Rotational levels of ²⁴Mg⁷⁴Ge up to J = 80

For the ³Σ⁻ state of ²⁴Mg⁷⁴Ge, with electron spin ignored, let ρ = r/(2.582 Å) > 0 be the scaled bond length and z = 1 − 1/ρ. At rotational quantum number J, in cm⁻¹,

H_J = 0.1396(−d²/dρ² + J(J + 1)/ρ²) + V, V = 124600z² − 172000z³ − 313000z⁴ − 601000z⁵ + 6300000z⁶.

The constant B = 0.1396 belongs to the reduced mass 18.109 u. V was fitted to CCSD(T)/def2-TZVPP energies from 2.30 to 3.13 Å (rms error 2 cm⁻¹ about its unrounded minimum) and made to keep a single well outside that range; the rounded numbers define H_J.

Bound the lowest eigenvalue E(J) for J ≤ 80, and the rotational constant B₀ = 0.1396⟨1/ρ²⟩ of the J = 0 state. All claims are about this model, not about experiment.

Bounds, including the coefficients of linear ones, the range of B₀'s percentage change and any figure marked "at least", are rounded outwards (lower ones down, upper ones up). Gaps and percentages come from the printed numbers.

By Sturm's theorem V ≥ 77160(z − 0.00041)² − 0.04 for all z < 1. The right side is Kratzer's potential, 77160/ρ² − 154256.7/ρ + 77096.7. Its 1/ρ² term joins the centrifugal one, leaving a Coulomb problem at any J. With g = 77160/0.1396 = 552722.063 and n = ½ + √(g + (J + ½)²),

E(J) ≥ 77160·0.99959²·(1 − g/n²) − 0.04.

At J = 0, n = 743.952966 and E ≥ 103.5; at J = 80, n = 748.298310 and E ≥ 995.1. The curve 77000(z − 0.0002)² − 1, also under V and with its own g = 551575.931, gives a lower bound β on the next level when n is raised by 1.

Trial functions ρ^p exp(−bρ) have rational moments. For J = 0 take p = 940.05 and b = 938, so that (1880.1 − k)⟨zᵏ⁺¹⟩ = (4.1 − 2k)⟨zᵏ⟩ + k⟨zᵏ⁻¹⟩ and ⟨z⟩ = 0.00218, ⟨z²⟩ = 0.00053461, ⟨z³⟩ = 2.35×10⁻⁶, ⟨z⁴⟩ = 8.52×10⁻⁷, ⟨z⁵⟩ = 3.24×10⁻⁹ and ⟨z⁶⟩ = 2.26×10⁻⁹. The kinetic energy is 0.1396·938²/1879.1 = 65.364 and ⟨V⟩ = 66.612 − 0.404 − 0.267 − 0.002 + 0.014. The sum ε, rounded up below, is an upper bound, and with the variance σ² Temple's lower bound is ε − σ²/(β − ε).

J | Kratzer's bound | p | b | ε | σ² | β | Temple's bound
0 | 103.5 | 940.05 | 938 | 131.32 | 27.7 | 309 | 131.16
20 | 162.0 | 939.5 | 937 | 189.70 | 27.8 | 367.2 | 189.54
40 | 331.2 | 937.8 | 934 | 358.97 | 28.1 | 535.8 | 358.80
60 | 609.7 | 933.9 | 928 | 638.19 | 28.9 | 813.3 | 638.01
80 | 995.1 | 928.9 | 920 | 1025.82 | 29.9 | 1197.3 | 1025.64

At J = 80 the gap between the bounds, relative to the rotational energy 894.5, is 3.4% with Kratzer's curve (300 ms) and 0.020% with Temple's (70 ms, given β). Mixing in the powers ρ^(p−2) to ρ^(p+2) gives [1025.77683, 1025.77700], or 1.9×10⁻⁵% (3 ms, given β, p and b), and with ρ^(p−4) to ρ^(p+4) the gap is 1.1×10⁻⁷% (5 ms). Those nine functions give 131.282194 ≤ E(0) ≤ 131.282195, 189.661956 ≤ E(20) ≤ 189.661957, 358.925094 ≤ E(40) ≤ 358.925096, 638.144244 ≤ E(60) ≤ 638.144245 and 1025.776973 ≤ E(80) ≤ 1025.776974.

H_J is linear in λ = J(J + 1), so E is a minimum of linear functions and concave in λ. It lies above the chord from λ = 0 to 6480, and below the line given by the J = 0 trial function, whose ⟨1/ρ²⟩ is 1876²/(1880.1·1879.1). For all 81 values of J at once,

131.282 + 0.138039λ ≤ E(J) ≤ 131.32 + 0.139066λ.

At J = 40 (λ = 1640) this reads 357.66596 ≤ E ≤ 359.38824. The chord loses 1.3 there, against 28 for Kratzer's curve.

B₀ is the slope at λ = 0, so it lies between the slopes of the chords on either side. The operator is just as well defined for the unphysical λ = ±¼. Thirteen functions give E ≥ 131.2474283758 at λ = −¼, E ≤ 131.2821948223 at 0 and E ≥ 131.3169612488 at ¼, so 0.139065706 ≤ B₀ ≤ 0.139065786. Zero-point motion thus changes the rotational constant of ²⁴Mg⁷⁴Ge by −0.3828% to −0.3826%. Dunham's first-order estimate, with ω = 2√(0.1396·124600) and a₁ = −172000/124600 − 2, is B + 3B²(1 + a₁)/ω = 0.13907239, too high by at least 6.6×10⁻⁶.

Concavity also makes the rigid rotor E(0) + B₀λ an upper bound. Its certified excess, beside the usual centrifugal estimate (0.1396²/124600)λ², is:

J | excess | estimate
20 | [0.027833, 0.027870] | 0.027590
40 | [0.42485, 0.42500] | 0.42067
60 | [2.11843, 2.11873] | 2.0951
80 | [6.65099, 6.65152] | 6.5675

At J = 80 the estimate is too low by at least 0.083.

Gaps and ratios use the printed bounds unless stated. Intermediate decimals and uncertified values are each rounded from full precision.